Weighted clusters for the spin-1/2 Heisenberg model in a field on a six-coordinated tetragonal net, J = (1, 1, 1), h = 1.5

Spins 1/2 sit on an infinite six-coordinated tetragonal net. Its 3D cell has four sites (A1 to A4), and A4(0,0,−1) is A4 shifted by (0,0,−1) cells. Each cell's twelve bonds form three symmetry classes:
class 1, J₁ = 1: A1–A2, A1–A4(0,0,−1), A2–A3, A3–A4 (making chains)
class 2, J₂ = 1: A1–A1(0,0,1), A2–A2(0,0,1), A3–A3(0,0,1), A4–A4(0,0,1) (making chains)
class 3, J₃ = 1: A1–A2(0,1,1), A1–A4(−1,0,−1), A2–A3(−1,0,1), A3–A4(0,−1,0) (making chains)
H = Σ J Sᵢ·Sⱼ − h Σ Sᶻᵢ counts each bond once, with h = 1.5 and ħ = 1. Bound the ground-state energy per site, e.

Bounds are rounded outwards (lower ones down, upper ones up), and a tiny safety margin can shift even round values. Unless stated otherwise, gaps and percentages come from the printed numbers.

Let c₁, c₂, c₃ be the means of ⟨S·S⟩ over each class and m that of ⟨Sᶻ⟩ over the sites. Then e = c₁ + c₂ + c₃ − 1.5 m. Let each bond take the field 0.25 |J| from each end. One bond splits by its total Sᶻ, with levels −0.75, 0.25, 0, 0.5. Term by term, e ≥ −3 × 0.75 = −2.2500.

Any state bounds e from above. These repeat a unit along the given cell vectors, perhaps with commuting or disjoint gates on top, so that interval arithmetic can evaluate them on the infinite lattice.
optimized unit | repeated by | e ≤
16 unentangled spins | (1,1,0) (1,−1,0) (0,0,2) | −0.7074
16 spins with 48 commuting gates exp(−iθSᶻSᶻ), one a bond, in local axes | (1,1,0) (1,−1,0) (0,0,2) | −0.8216
one 16-site cluster | (1,1,0) (1,−1,−1) (0,0,2) | −0.7773
one 16-site cluster joined by four 4-site gates | (1,1,0) (1,−1,0) (0,0,2) | −0.8123

For Anderson's cluster bound, spread one cell's total couplings, 4 for c₁, 4 for c₂, 4 for c₃ and −6 for m, over the matching terms in a cluster, to make an operator W. Averaged over its symmetry copies, ⟨W⟩ = 4e in the ground state, so e ≥ λ/4 for its lowest eigenvalue λ. The weights can be tuned, and other terms added with weights that cancel over equivalent places, since neither changes that average. These are five of 38 clusters tried with tuned weights, each the best trade-off of bound and simplicity in its size range, except IV, picked as a weaker contrast:
I, a square with four of its 16 neighbours: A1, A2, A2(0,0,1), A1(0,0,1), A3, A4, A4(−1,0,0), A3(−1,0,1)
II, a class-2 bond with eight of its ten neighbours: A1, A1(0,0,1), A2, A4, A2(0,0,1), A4(0,0,−1), A4(−1,0,0), A2(0,1,1), A4(−1,0,−1), A2(0,1,2)
III, a class-2 bond with its ten neighbours: A1, A1(0,0,1), A2, A4, A2(0,0,1), A4(0,0,−1), A4(−1,0,0), A2(0,1,1), A4(−1,0,−1), A2(0,1,2), A1(0,0,−1), A1(0,0,2)
IV, a hexagon with six of its 20 neighbours: A1, A2, A2(0,0,−1), A3(−1,0,0), A4(−1,0,0), A4(−1,0,−1), A1(0,0,−1), A3(−1,0,−1), A1(0,0,1), A3(−1,0,1), A2(0,0,−2), A4(−1,0,−2)
V, a class-2 bond with its ten neighbours and two further sites: A1, A1(0,0,1), A2, A4, A2(0,0,1), A4(0,0,−1), A4(−1,0,0), A2(0,1,1), A4(−1,0,−1), A2(0,1,2), A1(0,0,−1), A1(0,0,2), A2(0,1,0), A4(−1,0,1)

The table has certified lower bounds on e, with the number of free weights in brackets. The gap is from a row's best bound to the best trial state's energy, relative to that energy's magnitude, 0.8216.
cluster | sites | bonds by class | equal weights | tuned weights | added pair terms | added three-site terms | gap | seconds
I | 8 | 5+2+2 | −1.4427 | −1.1991 (5) | −1.1821 (15) | −1.1760 (37) | 43% | 1
II | 10 | 4+5+4 | −1.2076 | −1.1244 (8) | −1.0731 (22) | −1.0609 (57) | 29% | 3
III | 12 | 4+7+4 | −1.2320 | −1.0646 (10) | −0.9977 (34) | −0.9856 (134) | 20% | 33
IV | 12 | 4+8+6 | −1.2122 | −1.1618 (4) | −1.1494 (16) | −1.1421 (73) | 39% | 13
V | 14 | 4+9+6 | −1.2187 | −1.0607 (13) | −0.9505 (59) | not run | 16% | 34
On V, tuned weights close 40% of the gap from −1.2187 and added pair terms 28%. The 10 sites of II beat the 12 of IV by 0.0812.

Number the sites of III from 1 to 12. Each row's terms share its weight evenly.
for | terms | equal weight | mean in a ground state of that W | tuned weight
c₁ | 1–3, 2–4 | 2 | −0.354 | 2
c₁ | 1–6, 2–5 | 2 | −0.354 | 2
c₂ | 1–2 | 4/7 | −0.196 | 2
c₂ | 1–11, 2–12 | 8/7 | −0.178 | 1.8
c₂ | 3–5, 4–6 | 8/7 | −0.343 | 0.1
c₂ | 7–9, 8–10 | 8/7 | −0.343 | 0.1
c₃ | 1–8, 2–7 | 2 | −0.354 | 2
c₃ | 1–9, 2–10 | 2 | −0.354 | 2
m | 1, 2 | −1 | −0.089 | −3.6
m | 3, 4 | −1 | 0.158 | −0.5
m | 5, 6 | −1 | 0.158 | −0.5
m | 7, 8 | −1 | 0.158 | −0.5
m | 9, 10 | −1 | 0.158 | −0.5
m | 11, 12 | −1 | 0.456 | −0.4
Equal weights let m be −0.089 on site 1 but 0.456 on the equivalent site 11. Tuning gives these two terms the weights −1.8 and −0.20, and both means become 0.089 in a mixture of the tuned W's lowest states. For total Sᶻ = 0, 1, 2, 3, 4, W's lowest levels are −4.1920, −4.2584, −4.2601, −4.1784, −3.9578, and no other sector goes below the least of them. With these rounded weights, interval Cholesky factorization proves W ≥ −4.2601, so e ≥ −1.0651. The table's −1.0646 comes from a separate certificate, with the weights tuned to seven decimals.

That optimum still tells apart operators that the lattice makes equivalent. Added terms equalize the sets (a), (b) and (c) in turn, each the best of up to four tried, using three of the 24 further free weights.
set | added terms | mean just before its turn | weight
(a) | SˣSˣ + SʸSʸ on 3–4 | −0.250 | −0.64
(a) | SˣSˣ + SʸSʸ on 3–6, 4–5 | 0.237 | 0.64
(b) | Sᶻ₃Sᶻ₄ | −0.102 | −0.38
(b) | Sᶻ₃Sᶻ₆, Sᶻ₄Sᶻ₅ | 0.116 | 0.38
(c) | SˣSˣ + SʸSʸ on 1–4, 2–3 | 0.090 | −0.42
(c) | SˣSˣ + SʸSʸ on 5–12, 6–11 | 0.193 | 0.42
The 14 earlier weights are now 2.19, 1.81, 2.04, 1.89, −0.06, 0.13, 2, 2, −3.71, −0.34, −0.41, −0.55, −0.55, −0.44. With this rounding, W ≥ −4.0158, so e ≥ −1.0040, a gain of 0.0611. With unrounded weights, the three steps bring 71.5%, 19.4% and 9.1% of the gain. The table's −0.9977 comes from a separate certificate, with all 34 free weights tuned to seven decimals.

The best lower bound is the table's entry for V with added pair terms, whose certificate isn't printed. So −0.9505 ≤ e ≤ −0.8216, which is 0.1142 to 0.2431 below the unentangled state's −0.7074. Diagonalizing 16 sites with periods (1,0,1) (1,0,−3) (0,1,2) gives an uncertified −0.7992, which the upper bound rules out for the infinite lattice.
uncertified mean | optimum of cluster V | best trial state | difference × coefficient in e
c₁ | −0.2473 | −0.1878 | 0.0595
c₂ | −0.2898 | −0.2773 | 0.0125
c₃ | −0.2707 | −0.1878 | 0.0829
m | 0.0951 | 0.1126 | −0.0263
The last column adds up to 0.1286, which differs from cluster V's gap of 0.1289 owing to rounding.

Retuning cluster III, without added terms, at other values of h gives these bounds, beside its uncertified means:
h | e ≥ | c₁ | c₂ | c₃ | m
0 | −1.0001 | −0.33 | −0.33 | −0.33 | 0.00
0.5 | −1.0043 | −0.33 | −0.33 | −0.33 | 0.02
1 | −1.0254 | −0.32 | −0.32 | −0.32 | 0.06
2 | −1.1196 | −0.29 | −0.27 | −0.29 | 0.13
2.5 | −1.1963 | −0.27 | −0.25 | −0.27 | 0.17
3.5 | −1.4003 | −0.18 | −0.16 | −0.18 | 0.25
Used as a trial state at another h, the original ground state has energy e + (−m)(h − 1.5), which can't be below that row's bound. Since e ≤ −0.8216, h = 3.5 gives m ≤ (−1.4003 + 0.8216)/(−2) ≤ 0.290 and h = 0 gives m ≥ (−1.0001 + 0.8216)/1.5 ≥ −0.119.